Enclosing the natural occupation numbers of BCl⁺

BCl⁺ has a bond of 1.60 Å, with z pointing from B to Cl. Ĥ is the Coulomb Hamiltonian of 9 electrons (12 more are frozen) in 8 orbitals: 5σ² 6σ² 2π⁴ 7σ¹ of Hartree–Fock (ROHF) in cc-pVTZ, and the 3 virtual combinations closest to the STO-3G space. Its rounded integrals define a finite-basis problem, not the continuum one. Energies are in mEh, with totals counted from E(ROHF) = −483.833 Eh. The spin-averaged Fock levels are 5σ −1463 (80% on Cl), 6σ −956 (77% on Cl), 2π −806 (87% on Cl), 7σ −520 (97% on B), 3π −135 (87% on B) and 8σ 245 (59% on B). Percentages are uncertified weights of orbitals on atoms and, below, of vectors in excitations i → a of the ROHF determinant (only the largest are listed).

ψ is the lowest of 616 ²A₁ states (in C₂v), and n₁ ≥ … ≥ n₈ are the eigenvalues of its spin-summed one-electron density matrix. Given sharp floors L under its energy and β under the next level, bound them from the energies E and occupations of trial states φ: configuration interaction with at most a given number of unpaired electrons, the seniority. Bounds are rounded outwards. Widths are taken from the printed bounds; other table entries, intermediate steps and diagnostics use unrounded values.

As an exception, sums of occupations come from their rounded bounds. The margin (±) from Weyl's inequality is rounded up.

The second ²A₁ level (92% 2π → 3π), rounded down, is β = 233. A verified Cholesky factorization of Ĥ − β plus a rank-one term proves that only ψ lies below it (this step needs the whole matrix, and is not timed below). A converged Temple bound gives L ≈ −48.5292. By Eckart, the angle between φ and ψ has sin²θ ≤ (E − L)/(β − L). Half of any orbital's occupation is a probability, sin²α, and no measurement separates two states by more than their angle, so α moves by at most θ. By min–max this holds for each n_k.

Seniority 5 lies 0.43819 above L, so θ ≤ arcsin √(0.43819/281.529) ≈ 0.03947. Its n₆ = 0.0309 has α = 0.1246, so ψ's lies between 2 sin²(0.1246 − θ) and 2 sin²(0.1246 + θ), in [0.014, 0.054]. Its n₄ = 1.9737 has α = 1.4559, so ψ's lies between 2 sin²(1.4559 − θ) and 2 sin²(1.4559 + θ), in [1.952, 1.989]. Weyl's inequality with the trace distance gives only n₆ = 0.0309 ± 0.0790, which does not even prove it positive. The last column divides by the uncertified true n₆ = 0.0316.
φ | dimension | ms to find φ | E − L | θ ≤ | true θ (uncertified) | n₄ of φ | of ψ | n₆ of φ | of ψ | width/n₆
ROHF | 1 | <0.1 | 48.5 | 0.429 | 0.23 | 2 | [1.655, 2] | 0 | [0, 0.345] | 11
seniority 1 | 140 | 2 | 31.7 | 0.342 | 0.20 | 1.9892 | [1.673, 2] | 0.0101 | [0, 0.323] | 10
seniority 3 | 380 | 13 | 22.7 | 0.289 | 0.14 | 1.9830 | [1.724, 2] | 0.0178 | [0, 0.279] | 8.8
seniority 5 | 560 | 33 | 0.438 | 0.0395 | 0.015 | 1.9737 | [1.952, 1.989] | 0.0309 | [0.014, 0.054] | 1.3

With seniority 5's θ ≤ 0.0395:
occupation | φ's natural orbital | in φ | α | in ψ
n₁ | 87% 5σ | 1.9988 | 1.5467 | [1.9919, 2]
n₂ | 87% 6σ | 1.9746 | 1.4579 | [1.953, 1.990]
n₃, n₄ | 100% 2π | 1.9737 | 1.4559 | [1.952, 1.989]
n₅ | 100% 7σ | 0.9980 | 0.7844 | [0.919, 1.077]
n₆, n₇ | 100% 3π | 0.0309 | 0.1246 | [0.014, 0.054]
n₈ | 100% 8σ | 0.0193 | 0.0984 | [0.006, 0.038]

The weak occupations, from n₆ on, add up to [0.03, 0.15], while 9 less the others gives [0.00, 0.24]. Between 0.02 and 1.98, a common rule for choosing active orbitals, lies n₅, and 6 others remain undecided. Lowering L by 0.1 would widen n₆ to [0.013, 0.057], by 1 to [0.005, 0.076] and by 10 to [0, 0.192].

Varying B–Cl, with new orbitals, seniority 5 gives:
B–Cl | E − L | β − L | θ ≤ | n₄ of φ | of ψ | n₆ of φ | of ψ
1.40 Å | 0.284 | 361 | 0.0281 | 1.9754 (2π) | [1.961, 1.987] | 0.0274 (3π) | [0.015, 0.042]
1.60 Å | 0.438 | 282 | 0.0395 | 1.9737 (2π) | [1.952, 1.989] | 0.0309 (3π) | [0.014, 0.054]
1.90 Å | 0.449 | 191 | 0.0486 | 1.9417 (6σ) | [1.904, 1.970] | 0.0383 (8σ) | [0.016, 0.070]
2.20 Å | 0.125 | 123 | 0.0319 | 1.8775 (6σ) | [1.845, 1.907] | 0.0651 (8σ) | [0.044, 0.090]